Four bosons in a row of four wells, in one dimension

Four bosons (ħ = m = 1) move in the continuum on the whole line, in the potential v(x) = −6 exp(−(x + 3.75)²) − 6 exp(−(x + 1.75)²) − 7 exp(−(x − 1.25)²) − 7 exp(−(x − 3.75)²). They have the Rydberg-dressed repulsion w(r) = 2/[1 + r⁶]. E is the lowest level, and E′ the second level.

Bounds, including those on v and orbital energies, are rounded outwards (lower ones down, upper ones up). Gaps come from the printed numbers.

Cutting the line at ±8 with Neumann conditions can only lower E, and v ≥ −0.001 outside. With one, two, three or four particles out there, their repulsion dropped and the rest bounded as below, the energy is at least −15.794 − 0.001 = −15.795, −10.731 − 2 × 0.001 = −10.733, −5.441 − 3 × 0.001 = −5.444 or −4 × 0.001 = −0.004. So a lower bound for |x| < 8 holds on the whole line, up to −15.795.

Inside the cuts, orbitals 1 to 6 have energies of at least −5.441, −5.333, −5.066, −4.509, −2.978, −2.729. Dropping w gives E ≥ −4 × 5.441 = −21.764.

A preliminary trial state gives E ≤ −20.15. Bazley's inequality w ≥ P[P(w + c)⁻¹P]⁻¹P − c holds for any projection P and shift c > 0. If P keeps the orbital products with energy under the cutoff −20.15 + 6c, all others stay at or above −20.15, and a finite matrix gives the bound. Projected singly, the pairs in the orbitals (1,1,1,1), even or odd under exchange, would trade means for harmonic means:
pair | number | ⟨w⟩ | 1/⟨1/(w + 0.2)⟩ − 0.2
(1,1) even | 6 | 0.907 | 0.206
First order is about −21.764 + 6 × 0.907 ≈ −16.322. The cutoff −18.95 keeps 37 states and gives −20.320. The best trial state's main configurations in the first eight orbitals have these uncertified weights.
orbitals | energy | in that matrix's lowest state | in the best trial state
(1,1,3,3) | −2 × 5.441 − 2 × 5.066 = −21.014 | 0.4412 | 0.4200
(2,2,3,3) | −2 × 5.333 − 2 × 5.066 = −20.798 | 0.3415 | 0.3237
(1,1,4,4) | −2 × 5.441 − 2 × 4.509 = −19.900 | 0.1190 | 0.1234
(2,2,4,4) | −2 × 5.333 − 2 × 4.509 = −19.684 | 0.0922 | 0.0952
(1,1,3,6) | −2 × 5.441 − 5.066 − 2.729 = −18.677 | left out | 0.0148
(2,2,3,6) | −2 × 5.333 − 5.066 − 2.729 = −18.461 | left out | 0.0114
(1,2,3,3) | −5.441 − 5.333 − 2 × 5.066 = −20.906 | 0.0028 | 0.0027
all others | – | 0.0033 | 0.0088

Rayleigh–Ritz with walls at ±8 gives upper bounds, and gaps are relative to w's effect, 1.60.
c | cutoff | Neumann states | lower | upper | gap | time
0.2 | −18.95 | 37 | −20.32 | −20.06 | 16% | 30 ms
0.5 | −17.15 | 91 | −20.209 | −20.155 | 3.4% | 40 ms
1 | −14.15 | 316 | −20.175 | −20.162 | 0.81% | 80 ms
1.5 | −11.15 | 805 | −20.1714 | −20.1628 | 0.54% | 0.29 s
So −20.1714 ≤ E ≤ −20.1628. The trial state has ⟨Σw⟩ ≈ 0.434 and largest natural occupations 1.560, 1.127, 0.868, 0.441, with 1.00, 1.00, 1.00 and 1.00 particles nearest to x = −3.75, −1.75, 1.25 and 3.75.

The same method encloses the other states.
state | bound without w (inside the cuts) | main orbitals and weight | lower | upper | minus E
second level | −21.656 | (1,1,1,3), 75% | −19.542 | −19.531 | [0.6208, 0.6404]
third level | −21.548 | (2,2,2,3), 71% | −19.2794 | −19.2706 | [0.8834, 0.9008]

Other repulsions give:
w | E | E′ − E
0.2/[1 + r⁶] | [−21.29968, −21.29932] | [0.13334, 0.13389]
0.5/[1 + r⁶] | [−20.88054, −20.87961] | [0.18681, 0.18964]
1/[1 + r⁶] | [−20.4536, −20.4484] | [0.0250, 0.0374]
3/[1 + r⁶] | [−20.005, −19.982] | [1.267, 1.322]